Free energy of the Ashkin–Teller model on the square lattice

The infinite square lattice has a site at each integer (x,y). Bonds join sites that differ by (1,0) or (0,1). Each site has an arrow at 0, 1, 2 or 3 right angles. δᵢⱼ is 1 for parallel arrows, oᵢⱼ is 1 for opposite ones, and both are otherwise 0. The Boltzmann weight has a factor (1/6)^δᵢⱼ · (2/3)^oᵢⱼ for each bond. Bound κ = lim Z^(1/N), where Z sums these weights on a rectangle of N sites with free boundaries. The free energy per site is −kT ln κ.

Bounds are rounded outwards (lower ones down, upper ones up), and the gaps between them come from the printed numbers.

Let λₙ and μₙ be the growth factors of Z per row on an open strip and on a cylinder, with rows of n sites. Building Z column by column instead uses a matrix S that is symmetric, because the weights are mirror symmetric. Rayleigh's principle for S, with half of a strip as trial vector, gives κ^(n−m) ≥ λₙ/λₘ for odd m < n, and tr Sⁿ gives κⁿ ≤ μₙ for even n (Calkin–Wilf).

Each growth factor is the top eigenvalue of a transfer matrix T. Rows equivalent under spatial symmetry, exchanging 1 with 3, exchanging 0 with 2 or exchanging 0 with 1 and 2 with 3 form one class. Entry (i, j) sums the weights of all rows of class j that can follow one of class i.

Strip of 1, on 0 alone: λ₁ = 17/6.
Strip of 2, on 00, 01, 02: 216T = [89 720 320; 60 1014 240; 80 720 356] maps (48, 57, 49) to (60992, 72438, 62324), so 60992/48 ≤ 216λ₂ ≤ 62324/49. Numerically, λ₂ ≈ 5.8844.
Cylinder of 2, joined both ways round, on 00, 01, 02: 1296T = [89 4320 1280; 60 6084 960; 80 4320 1424] maps (4, 5, 4) to (27076, 34500, 27616), so 27076/4 ≤ 1296μ₂ ≤ 27616/4. Numerically, μ₂ ≈ 5.3237.
Cylinder of 3, on 000, 001, 002, 012: 46656T = [497 60912 21696 196992; 282 70884 11808 277056; 452 53136 22416 228096; 228 69264 12672 283536] maps (44, 57, 48, 58) to (15960796, 20688828, 17354176, 21011424), so 17354176/48 ≤ 46656μ₃ ≤ 20688828/57. Numerically, μ₃ ≈ 7.7670.

Each eigenvalue lies between a Rayleigh quotient and the largest ratio (Tv)ᵢ/vᵢ of a positive vector (Collatz–Wielandt), and what follows uses those enclosures unrounded, or the exact values. The table takes the best m, and gives the least gap so far in ln κ over the estimated entropy, Δ ≈ 0.96 per site. The time at n = 5 includes finding μ₅.
n | m | κ ≥ | κ ≤ | gap/Δ | time
2 | 1 | 2.0768 | 2.3074 | 11% | <0.01 s
3 | 1 | 2.0844 | – | 11% | <0.01 s
4 | 3 | 2.0974 | 2.1409 | 2.1% | <0.01 s
5 | 3 | 2.0987 | – | 2.1% | 0.03 s
6 | 5 | 2.1014 | 2.1198 | 0.91% | 0.1 s
7 | 5 | 2.1018 | – | 0.89% | 0.1 s
8 | 7 | 2.1028 | 2.1129 | 0.50% | 3 s
9 | 7 | 2.1029 | – | 0.49% | 3 s

Parity matters here: μ₃^(1/3) = 1.980 is below κ. The trial vector may also weight the states 0, 1, 2, 3 along each side of the strip: (3, 7, 3, 1) lifts √(λ₅/λ₃) from 2.09878 to 2.09945.

Altogether 2.1029 ≤ κ ≤ 2.1129, so 0.7433 ≤ ln κ ≤ 0.7481. With all weights raised to the powers 1 ∓ 0.2, μ₈ gives κ ≤ 2.2421 and κ ≤ 2.0543. As ln κ is convex in that power, chords to κ ≥ 2.1029 bound its slope, the mean log weight per site: −0.33 ≤ ⟨ln w⟩ ≤ −0.11. So the entropy has 0.85 ≤ ln κ − ⟨ln w⟩ ≤ 1.08.